Stretching zero-point energy of thioacetyl bromide

Consider the 6 bonds of thioacetyl bromide (SMILES CC(=S)Br), leaving out all other motion: 1 is C–C (1.499 Å, a = 1.82 Å⁻¹); 2 is C–S (1.608 Å, a = 1.82 Å⁻¹); 3 is C–Br (1.955 Å, a = 1.73 Å⁻¹); 4 is C–H (1.098 Å, a = 1.92 Å⁻¹); 5 and 6 are C–H (1.103 Å, a = 1.93 Å⁻¹). With Δrᵢ a bond's extension and aᵢ its Morse parameter, let xᵢ = aᵢΔrᵢ ∈ ℝ, pᵢ = −i∂/∂xᵢ and yᵢ = 1 − exp(−xᵢ). Wilson's kinetic matrix and B3LYP/def2-SVP force constants, rounded and without couplings under 0.4%, give symmetric matrices g and f. In cm⁻¹, H = p·gp + y·fy, with

p·gp = 9.31p₁² + 6.4p₂² + 4.84p₃² + 66.8p₄² + 67.5(p₅² + p₆²) − 5.6p₁p₂ − 3.2p₁p₃ − 3.4(p₁p₄ + p₁p₅ + p₁p₆) − 4.7p₂p₃ − 3.5(p₄p₅ + p₄p₆) − 3p₅p₆,
y·fy = 35500(y₁² + y₅² + y₆²) + 52000y₂² + 18000y₃² + 37000y₄² + 5100y₁y₂ + 4600y₁y₃ + 550y₁y₄ + 1300(y₁y₅ + y₁y₆) + 11000y₂y₃ + 370y₅y₆.

Bound its lowest eigenvalue E. All claims are about this model, not about experiment.

Bounds, including any figure marked "at least", are rounded outwards (lower ones down, upper ones up); within lower bounds, ε and d·η/2 are rounded up, and the bonds' energies down. The percentages below come from the printed numbers.

Uncoupled, each bond would be a Morse oscillator with energy √(gᵢᵢfᵢᵢ) − gᵢᵢ/4, in all 572.568 + 575.288 + 293.951 + 1555.432 + 2·1531.108 = 6059.455. Since |2gᵢⱼpᵢpⱼ| ≤ ε(gᵢᵢpᵢ² + gⱼⱼpⱼ²) for ε = |gᵢⱼ|/√(gᵢᵢgⱼⱼ), and likewise for f, paying for the cross terms leaves the shares (0.193, 0.214, 0.338, 0.877, 0.882, 0.882) of the gᵢᵢ and (0.803, 0.76, 0.729, 0.992, 0.975, 0.975) of the fᵢᵢ. So E ≥ 225.87 + 232.3 + 146.1 + 1451.72 + 2·1420.61 = 4897.21, and with one quantum in bond 3 the next level is at least 5186.97.

Completing a square with any vector field F(x) gives p·gp ≥ div F − F·g⁻¹F. Take F = N(y − η) for a matrix N with diagonal d, so that div F = Σdᵢ(1 − yᵢ), and put η = f⁻¹d/2. What remains is a quadratic form, and

E ≥ tr N − d·η/2 whenever f − Nᵀg⁻¹N ⪰ 0.

For N = diag(309.6, 324.8, 152.6, 1483.7, 1470.6, 1470.6) that matrix has the pivots 20100, 20500, 9430, 3200, 1990, 1.37, and E ≥ 5211.9 − 46.22. The choice N = √(gf) makes the matrix vanish. Its trace is half the sum of the harmonic frequencies 462.5, 945.3, 1297.8, 3036.9, 3122.0, 3175.4, which before their rounding is at least 6019.94. It has d = (550.77, 547.62, 255.54, 1571.51, 1547.25, 1547.25) and η = (0.00616, 0.00444, 0.00495, 0.0212, 0.0216, 0.0216), whose unrounded values give d·η/2 ≤ 53.57.

From above, take the product of exp(−bᵢ(1 − mᵢ)xᵢ + bᵢyᵢ), with b = (61.75, 90.14, 60.98, 23.53, 22.93, 22.93) and means ⟨y⟩ = m = (0.00643, 0.0046, 0.00597, 0.0212, 0.0216, 0.0216). Its energy is 3002.99 (kinetic) + 3003.73 (variances) + 54.20 (m·fm). Ritz's method multiplies it by polynomials in y. Each distance below is to the best opposite bound, 5966.37 or 5966.70, relative to the anharmonic correction 53.57.

method | bound | distance | time
N diagonal | ≥ 5165.68 | 1500% | 30 ms
N on bonds that meet (24 entries) | ≥ 5964.6 | 3.9% | 40 ms
N full (36 entries) | ≥ 5966.37 | 0.62% | 20 ms
degree 0 (1 function) | ≤ 6061.0 | 177% | 40 ms
degree 2 (28 functions) | ≤ 5978.2 | 22% | 50 ms
degree 4 (210 functions) | ≤ 5968.3 | 3.6% | 70 ms
degree 6 (924 functions) | ≤ 5966.92 | 1.0% | 100 ms
degree 8 (3003 functions) | ≤ 5966.70 | 0.62% | 200 ms

Temple's inequality cannot start, since 5186.97 is 780 below the trial energy. So 5966.37 ≤ E ≤ 5966.70 for thioacetyl bromide, and the uncoupled value is too high by at least 92.

Forcing some entries of N to zero, and maximizing its trace again, shows what the 5 kinds of pair with the largest |NᵢⱼNⱼᵢ| are worth; the loss is the fall in the lower bound. Couplings are relative to the geometric mean of the diagonal, and the correlation of the y's is the Ritz state's.

pairs | bonds | in g | in f | correlation | loss
(1,2) | C–C, C–S | −0.363 | 0.059 | −0.212 | 190
(2,3) | C–S, C–Br | −0.422 | 0.180 | −0.311 | 130
(1,3) | C–C, C–Br | −0.238 | 0.091 | −0.183 | 93
(1,4) | C–C, C–H | −0.068 | 0.008 | −0.035 | 32
(4,5) (4,6) | C–H, C–H | −0.026 | 0 | −0.013 | 57

For other masses, recalculate the full N, and the Ritz value at degree 8 with b and m adapted to the new g. A deuteron on bond 4 makes g₄₄ = 35.99 and 5554.60 ≤ E ≤ 5554.93. A deuteron on bond 5 makes g₅₅ = 36.37 and 5561.05 ≤ E ≤ 5561.39. In this model deuterium therefore prefers bond 4 (C–H), by at least 6.1 cm⁻¹.

Gaps and ratios use the printed bounds unless stated. Intermediate decimals and uncertified values are each rounded from full precision. The final lower bound is that of the full N, kept to eight decimals.